Ising tree of six spins with a mode that stretches one bond and shortens another

With Pauli matrices X, Y, Z, and no cut-off on the quanta, whose energy is the unit,
H = h + a†a + gV(a + a†), g = 0.5,
h = 0.5(X₁ + X₂ + X₃ + X₄ + X₅ + X₆) + Z₁Z₂ + Z₂Z₃ + Z₂Z₆ + Z₃Z₄ + Z₃Z₅,
V = −Z₁Z₂ + Z₂Z₆.
Enclose the lowest energy E.

Bounds are rounded outwards (lower ones down, upper ones up). Gaps come from the printed numbers.

h has the lowest level −5.5794. With |A|² = A†A, dropping |a + gV|² leaves h − 0.25V² ≥ −5.755, where
V² = 2 − 2Z₁Z₆.
The bound ignores the commutators
C = [h, V] = i(Y₁Z₂ + Z₁Y₂ − Y₂Z₆ − Z₂Y₆),
D = [V, C] = −2(X₁ + X₆) − 4X₂ + 4Z₁X₂Z₆,
C†C = 4 + 2(X₁X₂ − Y₁Y₆ − Z₁Z₆ + X₂X₆).

Eigenstates have ⟨[H, Va]⟩ = ⟨(C − V)a − gV²⟩ = 0. Adding cg times this and its adjoint turns the square into |a + g(1 − c)V − gcC|², and leaves h − g²[(1 + c²)V² − c(1 − c)D + c²C†C]. Its lowest level, a lower bound on E for any c, is at least −5.688 at c = 0.1, −5.672 at 0.15, −5.666 at 0.2, −5.670 at 0.25 and −5.683 at 0.3 (near the best of eleven values tried, 20 ms in all). For c = 0.2 the operator is
h − 0.26V² + 0.04D − 0.01C†C = −0.56 + 0.42(X₁ + X₆) + 0.34X₂ + 0.5(X₃ + X₄ + X₅) − 0.02(X₁X₂ − Y₁Y₆ + X₂X₆) + Z₁Z₂ + Z₂Z₃ + Z₂Z₆ + Z₃Z₄ + Z₃Z₅ + 0.54Z₁Z₆ + 0.16Z₁X₂Z₆.

The adiabatic bound works with the coordinate q = (a + a†)/2 instead. The zero-point energy of an oscillator of frequency κ gives a†a ≥ (1 − κ²)q² − (1 − κ)/2, and what is left can be minimized at each q. The lowest level of h + qV is concave in q, so it lies above its chords, and its slope is at most 2 in size. At q = 0, ±0.2, …, ±1.2 it is at least −5.58, −5.587, −5.612, −5.662, −5.752, −5.904, −6.132. With κ = 0.65 the worst piece is −5.58 − 0.035q + 0.5775q² − 0.175, at q ≈ 0.030, so E ≥ −5.756. A finer and wider grid gives −5.730 at κ = 0.7, and a coherent state at q = 0 gives E ≤ −5.579.

Ritz gives −5.6154 with 1 quantum, −5.6225 with 2 and −5.624272 with 4. From below, E ≥ x if every 64×64 pivot Fₙ = h + n − x − (n + 1)g²VFₙ₊₁⁻¹V is positive, where a completed square shows Fₙ ≥ n/2 for large n. With that and Ritz at 16 quanta, E is in [−5.6243152, −5.6243151] (80 ms). Relative to the shift from h's level (≈ 0.0449) the gaps are 291% (square), 93% (commutator) and 235% (adiabatic).

uncertified means | h | V² | D | C†C
lowest level at c = 0 | −5.49 | 1.05 | 3.73 | 3.99
at c = 0.2 | −5.53 | 0.85 | 3.08 | 3.55
Ritz state, with ⟨a†a⟩ ≈ 0.027 | −5.52 | 0.67 | 2.60 | 3.48

As g varies, with the lower bounds on the left:
g | square | commutator (c) | adiabatic (κ) | E | coherent state
0.125 | −5.587 | −5.584 (0.2) | −5.587 (0.985) | [−5.582, −5.581] | −5.579
0.25 | −5.611 | −5.595 (0.2) | −5.615 (0.93) | [−5.589, −5.588] | −5.579
0.375 | −5.660 | −5.619 (0.2) | −5.655 (0.85) | [−5.601, −5.600] | −5.579
0.5 | −5.755 | −5.666 (0.2) | −5.730 (0.7) | [−5.625, −5.624] | −5.579
0.75 | −6.318 | −6.063 (0.15) | −6.173 (0.1) | [−5.856, −5.855] | −5.701
1 | −7.741 | −7.531 (0.05) | −7.851 (0.05) | [−7.375, −7.374] | −7.365